Anticommuting sets for the transverse-field Ising model on an infinite decorated chain of three sites per cell

Each site has a spin ½ with Pauli matrices X, Y, Z, and a string is a product of these. H is the sum of h over all shifts of the site numbers by multiples of 3. Enclose the ground-state energy per cell, e₀, for
  (a) h = −Z₁Z₂ + 3Z₂Z₃ − Z₂Z₅ − Z₃Z₆ − X₁ − X₂ − X₃
  (b) h = −Z₁Z₂ + Z₂Z₃ − Z₂Z₅ − Z₃Z₆ − X₁ − X₂ − 4X₃
  (c) h = 2Z₁Z₂ + 2Z₂Z₃ + 2Z₂Z₅ + 2Z₃Z₆ − X₁ − X₂ − X₃

Bounds are rounded outwards (lower ones down, upper ones up). Percentages come from the rounded numbers as printed.

(a) Giving each term its own lowest eigenvalue, e₀ ≥ −9. After averaging the state over shifts, a string and its shifts have the same mean. These terms anticommute:
  Z₁Z₂ with X₁, X₂
  Z₂Z₃ with X₂, X₃
  Z₂Z₅ with X₂, X₅
  Z₃Z₆ with X₃, X₆
A sum Σ aP of mutually anticommuting strings squares to Σ a², so it is at least −√(Σ a²). Splitting the terms into such groups,
  −X₁ − Z₁Z₂ ≥ −√(1 + 1) = −√2
  −X₂ + 3Z₂Z₃ ≥ −√(1 + 9) = −√10
  −X₃ − Z₃Z₆ ≥ −√(1 + 1) = −√2
  −Z₂Z₅ ≥ −1
and e₀ ≥ −1 − 2√2 − √10 ≥ −6.9908.

Putting a = ⟨P⟩ gives Σ⟨P⟩² ≤ 1 on any such set. These inequalities can be added with weights, even where the sets overlap. The weighted sets
  4 × {Z₁Z₂, X₁}
  4 × {Z₂Z₃, X₂}
  5 × {Z₂Z₃, X₃}
  3 × {Z₂Z₅, X₂}
  3 × {Z₃Z₆, X₃}
add up to 4⟨Z₁Z₂⟩² + 9⟨Z₂Z₃⟩² + 3⟨Z₂Z₅⟩² + 3⟨Z₃Z₆⟩² + 4⟨X₁⟩² + 7⟨X₂⟩² + 8⟨X₃⟩² ≤ 19. By Cauchy–Schwarz, with each squared coupling divided by its coefficient in that sum,
  ⟨h⟩² ≤ 19·(1/4 + 9/9 + 1/3 + 1/3 + 1/4 + 1/7 + 1/8) = 7771/168,
so e₀ ≥ −6.8012.

For an upper bound, start from the uniform mixture with X₁ = Z₂Z₅ = 1, Z₂Z₃ = −1, repeated every three sites. With c = cos θ and s = sin θ, U = exp(iθG/2) has U†PU = cP + i·sPG if P anticommutes with G. Apply U, with all its repeats, in turn for
  G = Y₁Z₂, c₁ = 21/29, s₁ = 20/29
  G = Z₂Y₃, c₂ = 40/41, s₂ = 9/41
  G = Y₂Z₃, c₃ = 40/41, s₃ = 9/41
Only products of the fixed strings have nonzero means in the starting state, so ⟨Z₁Z₂⟩ = s₁c₃ = 800/1189, ⟨Z₂Z₃⟩ = −c₂c₃ = −1600/1681, ⟨Z₂Z₅⟩ = c₃² = 1600/1681, ⟨Z₃Z₆⟩ = c₂² = 1600/1681, ⟨X₁⟩ = c₁ = 21/29, ⟨X₂⟩ = c₂s₃ = 360/1681, ⟨X₃⟩ = s₂c₃ = 360/1681. This gives ⟨h⟩ = −800/1189 + 3·(−1600/1681) − 1600/1681 − 1600/1681 − 21/29 − 360/1681 − 360/1681 ≤ −6.5843.

Hence −6.8012 ≤ e₀ ≤ −6.5843, a gap of 3.3% of the trial energy's depth below the spectrum's mean (at 0). A ring of 12 sites gives −6.605 (uncertified).

(b) Term by term, e₀ ≥ −10. Grouping the terms,
  −X₁ − Z₁Z₂ ≥ −√(1 + 1) = −√2
  −X₂ + Z₂Z₃ ≥ −√(1 + 1) = −√2
  −4X₃ − Z₃Z₆ ≥ −√(16 + 1) = −√17
  −Z₂Z₅ ≥ −1
and e₀ ≥ −1 − 2√2 − √17 ≥ −7.9516.

The weighted sets
  2 × {Z₁Z₂, X₁}
  3 × {Z₂Z₃, X₃}
  2 × {Z₂Z₅, X₂}
  3 × {Z₃Z₆, X₃}
add up to 2⟨Z₁Z₂⟩² + 3⟨Z₂Z₃⟩² + 2⟨Z₂Z₅⟩² + 3⟨Z₃Z₆⟩² + 2⟨X₁⟩² + 2⟨X₂⟩² + 6⟨X₃⟩² ≤ 10. By Cauchy–Schwarz,
  ⟨h⟩² ≤ 10·(1/2 + 1/3 + 1/2 + 1/3 + 1/2 + 1/2 + 16/6) = 160/3,
so e₀ ≥ −4√30/3 ≥ −7.3030.

For an upper bound, take these blocks side by side (unnormalized, with Z = 1 on ↑), repeated every three sites:
  7|↑↑⟩ + |↑↓⟩ + 3|↓↑⟩ + |↓↓⟩ on sites 1 and 2, with ⟨X₁⟩ = 11/15, ⟨X₂⟩ = 1/3, ⟨Z₂⟩ = 14/15, ⟨Z₁Z₂⟩ = 2/3
  2|↑⟩ + 3|↓⟩ on site 3, with ⟨X₃⟩ = 12/13, ⟨Z₃⟩ = −5/13
A term's mean is the product of its parts' means in the blocks. This gives ⟨h⟩ = −2/3 + (14/15)·(−5/13) − (14/15)·(14/15) − (−5/13)·(−5/13) − 11/15 − 1/3 − 4·(12/13) ≤ −6.8036.

Hence −7.3030 ≤ e₀ ≤ −6.8036, a gap of 7.3% of the trial energy's depth below the spectrum's mean (at 0). A ring of 12 sites gives −6.877.

(c) Term by term, e₀ ≥ −11. Grouping the terms,
  −X₁ + 2Z₁Z₂ ≥ −√(1 + 4) = −√5
  −X₂ + 2Z₂Z₃ ≥ −√(1 + 4) = −√5
  −X₃ + 2Z₃Z₆ ≥ −√(1 + 4) = −√5
  2Z₂Z₅ ≥ −2
and e₀ ≥ −2 − 3√5 ≥ −8.7083.

The weighted sets
  2 × {Z₁Z₂, X₁}
  1 × {Z₂Z₃, X₂}
  1 × {Z₂Z₃, X₃}
  2 × {Z₂Z₅, X₂}
  2 × {Z₃Z₆, X₃}
add up to 2⟨Z₁Z₂⟩² + 2⟨Z₂Z₃⟩² + 2⟨Z₂Z₅⟩² + 2⟨Z₃Z₆⟩² + 2⟨X₁⟩² + 3⟨X₂⟩² + 3⟨X₃⟩² ≤ 8. By Cauchy–Schwarz,
  ⟨h⟩² ≤ 8·(4/2 + 4/2 + 4/2 + 4/2 + 1/2 + 1/3 + 1/3) = 220/3,
so e₀ ≥ −8.5635.

For an upper bound, take these blocks side by side, repeated every six sites:
  4|↑⟩ + |↓⟩ on site 4, with ⟨X₄⟩ = 8/17, ⟨Z₄⟩ = 15/17
  |↓↑↑⟩ + 4|↓↓↑⟩ on sites 5, 7 and 8, with ⟨X₅⟩ = ⟨X₈⟩ = 0, ⟨Z₅⟩ = ⟨Z₅Z₈⟩ = −1, ⟨X₇⟩ = 8/17, ⟨Z₈⟩ = 1, ⟨Z₇Z₈⟩ = −15/17
  |↑↑⟩ + 7|↑↓⟩ + |↓↓⟩ on sites 6 and 9, with ⟨X₆⟩ = ⟨X₉⟩ = 14/51, ⟨Z₆⟩ = 49/51, ⟨Z₉⟩ = −49/51, ⟨Z₆Z₉⟩ = −47/51
The terms of h and of its shift by 3 give e₀ ≤ [2·(−15/17) + 2·(−49/51) + 2·(−1) + 2·(−49/51)·(49/51) − 8/17 − 14/51 + 2·(15/17)·(−1) + 2·(−1)·(49/51) + 2·(−1) + 2·(−47/51) − 8/17 − 14/51]/2 ≤ −8.2760.

Hence −8.5635 ≤ e₀ ≤ −8.2760, a gap of 3.5% of the trial energy's depth below the spectrum's mean (at 0). A ring of 12 sites gives −8.385.